Density-matrix bounds for hypofluorous acid (HOF) as the orbital space grows

The model geometry is Cs, with these bond lengths in Å: O–F 1.40; O–H 0.97. Angle: H–O–F 99°. H(M) is the Coulomb Hamiltonian of 10 electrons in the 5 highest filled orbitals of restricted Hartree–Fock/cc-pVDZ and the first M − 5 of their MP2 natural virtual orbitals, with 4 inner orbitals (4 a′) kept full. This finite model is defined by its integrals in double precision, and its lower bounds say nothing about the continuum.

Orbitals (Cs labels; main atomic weights; outer means beyond the valence shells):
1 (a′): in-plane π(O–F); O 2p 46%, F 2p 40%
2 (a″): π(O–F); F 2p 72%, O 2p 28%
3 (a′): σ(O–F); F 2p 64%, O 2p 30%
4 (a′): in-plane π*(O–F); F 2p 51%, O 2p 38%
5 (a″): π*(O–F); O 2p 72%, F 2p 28%
6 (a′): σ*(O–F); O 2p 51%, F 2p 35%
7 (a′): partly outer O p
8 (a″): outer
9 (a′): outer F p
10 (a″), 11 (a′): outer

E(M) is its lowest singlet eigenvalue, in millihartree (mEh) from the Hartree–Fock determinant Φ, at −174.7466 hartree. How tight are the lower bounds at M = 6, 7, 8, 9, 10 and 11, and does a bound for one space hold in the next?

Energy bounds are rounded outwards (lower ones down, upper ones up), and the tabulated MP2, CCSD and CCSD(T) energies towards E. The gaps and percentages that follow come from the printed numbers, and are rounded up where marked ≤.

⟨H⟩ is linear in the one- and two-electron density matrices (the moments), so its minimum under conditions that every state obeys is a lower bound, here certified in interval arithmetic. The minimizing moments are called the optimum. With annihilators a, occupations n = a†a and their total N, ⟨B†B⟩ ≥ 0 for any linear combination B of monomials aa (D), a†a† (Q) or a†a (G). For aaa (T1) or a†aa (T2), the three-electron terms cancel in ⟨B†B + BB†⟩ ≥ 0. The moments are spin-invariant, and obey the sum rules ⟨X(N − 10)⟩ = ⟨XS_z⟩ = 0 for X = 1 or a†a.

The MP2 occupations of orbitals 6 to 11 are 0.046, 0.017, 0.016, 0.013, 0.011, 0.0053. Full CI gives the trial states Ψ, which are numerically exact.
M | determinants | totally symmetric singlet functions | distinct moments | E ≤
6 | C(6,5)² = 36 | 13 | 204 | −43.6374
7 | C(7,5)² = 441 | 106 | 365 | −64.4063
8 | C(8,5)² = 3,136 | 606 | 583 | −92.226
9 | C(9,5)² = 15,876 | 2,688 | 918 | −121.634
10 | C(10,5)² = 63,504 | 9,772 | 1,358 | −151.210
11 | C(11,5)² = 213,444 | 30,632 | 1,969 | −165.80

Lower bounds, each with its gap over the correlation energy −E(M) and its seconds (– was not run):
M | DQ | DQG | DQG+T1 | DQG+T1+T2
6 | −43.6375 (≤ 0.00023%, 0.02) | −43.6375 (≤ 0.00023%, 0.05) | −43.6375 (≤ 0.00023%, 0.08) | −43.6375 (≤ 0.00023%, 0.4)
7 | −156.5 (143%, 0.05) | −66.109 (2.6%, 0.1) | −65.432 (1.6%, 0.2) | −64.4424 (0.056%, 1.5)
8 | −452 (390%, 0.2) | −99.66 (8.1%, 0.3) | −97.03 (5.2%, 0.6) | −92.443 (0.24%, 4.4)
9 | −885 (628%, 0.3) | −135.14 (11%, 0.5) | −128.56 (5.7%, 1.3) | −122.008 (0.31%, 13)
10 | −1479 (878%, 0.9) | −163.39 (8.1%, 1.2) | −156.78 (3.7%, 3.0) | −151.670 (0.30%, 41)
11 | −1745 (952%, 2.7) | −181.65 (9.6%, 3.1) | −174.05 (5.0%, 7.7) | –
At M = 6 there are only two holes, for which Q is exact.

At M = 7 (moments are uncertified), the DQG optimum violates T1, for example on orbitals 1 [in-plane π(O–F)], 3 [σ(O–F)], 4 [in-plane π*(O–F)], 6 [σ*(O–F)] and 7 [partly outer O p]. Take B₁ = a₇↓a₇↑a₄↑, B₂ = a₇↓a₇↑a₁↑ and B₃ = a₇↑a₆↑a₃↓ (braces are anticommutators).
rounded mean of | Ψ | DQG
{B₁†, B₁} = n₄↑n₇↑n₇↓ + (1−n₄↑)(1−n₇↑)(1−n₇↓) = 1 − n₄↑ − n₇↑ − n₇↓ + n₄↑n₇↑ + n₄↑n₇↓ + n₇↑n₇↓ | 0.00647 | 0.00589
{B₂†, B₂} = n₁↑n₇↑n₇↓ + (1−n₁↑)(1−n₇↑)(1−n₇↓) | 0.00504 | 0.00513
{B₃†, B₃} = n₃↓n₆↑n₇↑ + (1−n₃↓)(1−n₆↑)(1−n₇↑) | 0.00200 | 0.00252
{B₁†, B₂} = [n₇↑n₇↓ − (1−n₇↑)(1−n₇↓)]a†₄↑a₁↑ = −(1 − n₇↑ − n₇↓)a†₄↑a₁↑ | 0.00505 | 0.00505
{B₁†, B₃} = −[n₇↑ + (1−n₇↑)]a†₄↑a†₇↓a₆↑a₃↓ = −a†₄↑a†₇↓a₆↑a₃↓ | −0.00110 | −0.00180
{B₂†, B₃} = −[n₇↑ + (1−n₇↑)]a†₁↑a†₇↓a₆↑a₃↓ = −a†₁↑a†₇↓a₆↑a₃↓ | −0.00036 | 0.00008
For B = 2B₁ − 2B₂ + B₃, the last column gives ⟨B†B + BB†⟩ = 4×0.00589 + 4×0.00513 + 0.00252 − 8×0.00505 − 4×0.00180 − 4×0.00008 = −0.00132, against 0.00468 in Ψ. Alone, this 3×3 block gives E ≥ −66.101, closing 0.5% of the gap.

At M = 7, the DQG optimum violates T2, for example on orbitals 1 [in-plane π(O–F)], 3 [σ(O–F)], 4 [in-plane π*(O–F)], 6 [σ*(O–F)] and 7 [partly outer O p]. Take B₁ = a†₃↓a₇↑a₁↑, B₂ = a†₃↓a₇↑a₄↑ and B₃ = a†₇↓a₇↑a₆↑.
rounded mean of | Ψ | DQG
{B₁†, B₁} = n₁↑(1−n₃↓)n₇↑ + (1−n₁↑)n₃↓(1−n₇↑) = n₃↓ − n₁↑n₃↓ + n₁↑n₇↑ − n₃↓n₇↑ | 0.00244 | 0.00296
{B₂†, B₂} = (1−n₃↓)n₄↑n₇↑ + n₃↓(1−n₄↑)(1−n₇↑) | 0.00239 | 0.00290
{B₃†, B₃} = n₆↑n₇↑(1−n₇↓) + (1−n₆↑)(1−n₇↑)n₇↓ | 0.00210 | 0.00160
{B₁†, B₂} = [(1−n₃↓)n₇↑ − n₃↓(1−n₇↑)]a†₁↑a₄↑ = −(n₃↓ − n₇↑)a†₁↑a₄↑ | 0.00158 | 0.00229
{B₁†, B₃} = [n₇↑ + (1−n₇↑)]a†₁↑a†₇↓a₆↑a₃↓ = a†₁↑a†₇↓a₆↑a₃↓ | 0.00036 | −0.00008
{B₂†, B₃} = [n₇↑ + (1−n₇↑)]a†₄↑a†₇↓a₆↑a₃↓ = a†₄↑a†₇↓a₆↑a₃↓ | 0.00110 | 0.00180
For B = B₁ − B₂ + B₃, the last column gives ⟨B†B + BB†⟩ = 0.00296 + 0.00290 + 0.00160 − 2×0.00229 − 2×0.00008 − 2×0.00180 = −0.00088, against 0.00229 in Ψ. Alone, this 3×3 block gives E ≥ −66.085, closing 1.4% of the gap.

At M = 8, the DQG optimum violates T1, for example on orbitals 2 [π(O–F)], 5 [π*(O–F)] and 8 [outer]. Take B₁ = a₅↑a₂↓a₂↑ and B₂ = a₈↓a₈↑a₅↑.
rounded mean of | Ψ | DQG
{B₁†, B₁} = n₂↑n₂↓n₅↑ + (1−n₂↑)(1−n₂↓)(1−n₅↑) = 1 − n₂↑ − n₂↓ − n₅↑ + n₂↑n₂↓ + n₂↑n₅↑ + n₂↓n₅↑ | 0.9920 | 0.9923
{B₂†, B₂} = n₅↑n₈↑n₈↓ + (1−n₅↑)(1−n₈↑)(1−n₈↓) | 0.0016 | 0.0009
{B₁†, B₂} = [n₅↑ + (1−n₅↑)]a†₂↑a†₂↓a₈↓a₈↑ = a†₂↑a†₂↓a₈↓a₈↑ | −0.0248 | −0.0404
In the last column the cross term's size exceeds the Cauchy–Schwarz limit √(0.9923×0.0009) = 0.0299. For B = B₁ + 18B₂, ⟨B†B + BB†⟩ = 0.9923 + 324×0.0009 − 36×0.0404 = −0.1705, against 0.6176 in Ψ. Alone, this 2×2 block gives E ≥ −99.62, closing 0.5% of the gap.

At M = 8, the DQG optimum violates T2, for example on orbitals 1 [in-plane π(O–F)], 4 [in-plane π*(O–F)], 7 [partly outer O p] and 8 [outer]. Take B₁ = a†₈↑a₇↑a₁↑ and B₂ = a†₈↑a₇↑a₄↑.
rounded mean of | Ψ | DQG
{B₁†, B₁} = n₁↑n₇↑(1−n₈↑) + (1−n₁↑)(1−n₇↑)n₈↑ = n₈↑ + n₁↑n₇↑ − n₁↑n₈↑ − n₇↑n₈↑ | 0.0043 | 0.0029
{B₂†, B₂} = n₄↑n₇↑(1−n₈↑) + (1−n₄↑)(1−n₇↑)n₈↑ | 0.0030 | 0.0019
{B₁†, B₂} = [n₇↑(1−n₈↑) − (1−n₇↑)n₈↑]a†₁↑a₄↑ = (n₇↑ − n₈↑)a†₁↑a₄↑ | 0.0027 | 0.0030
In the last column the cross term's size exceeds the Cauchy–Schwarz limit √(0.0029×0.0019) = 0.0023. For B = B₁ − B₂, ⟨B†B + BB†⟩ = 0.0029 + 0.0019 − 2×0.0030 = −0.0012, against 0.0019 in Ψ. Alone, this 2×2 block gives E ≥ −99.56, closing 1.3% of the gap.

The best bounds enclose the fall in E at each step. The last two columns name the first trial state that lies below the smaller space's lower bound.
step | at least | at most | undercuts DQG | undercuts DQ
6 → 7 | −43.6375 − (−64.4063) = 20.7688 | −43.6374 − (−64.4424) = 20.805 | M = 7 | M = 7
7 → 8 | −64.4424 − (−92.226) = 27.7836 | −64.4063 − (−92.443) = 28.0367 | M = 8 | M = 11
8 → 9 | −92.443 − (−121.634) = 29.191 | −92.226 − (−122.008) = 29.782 | M = 9 | none here
9 → 10 | −122.008 − (−151.210) = 29.202 | −121.634 − (−151.670) = 30.036 | M = 10 | none here
10 → 11 | −151.670 − (−165.80) = 14.13 | −151.210 − (−174.05) = 22.84 | M = 11 | none here
So a bound does not carry over: the best one for M = 6, 7, 8, 9 or 10 is provably false in the next space.

Floating-point approximations, and the side of E(M) on which the bounds put them:
M | MP2 | CCSD | CCSD(T)
6 | −28.3 above | −43.6375 undecided | −43.6375 undecided
7 | −48.4 above | −63.91 above | −64.246 above
8 | −80.3 above | −91.07 above | −92.00 above
9 | −110.7 above | −120.15 above | −121.22 above
10 | −141.6 above | −149.54 above | −150.48 above
11 | −156.4 above | −163.5 above | −165.03 above
With all 24 virtual orbitals, MP2 gives −262.2.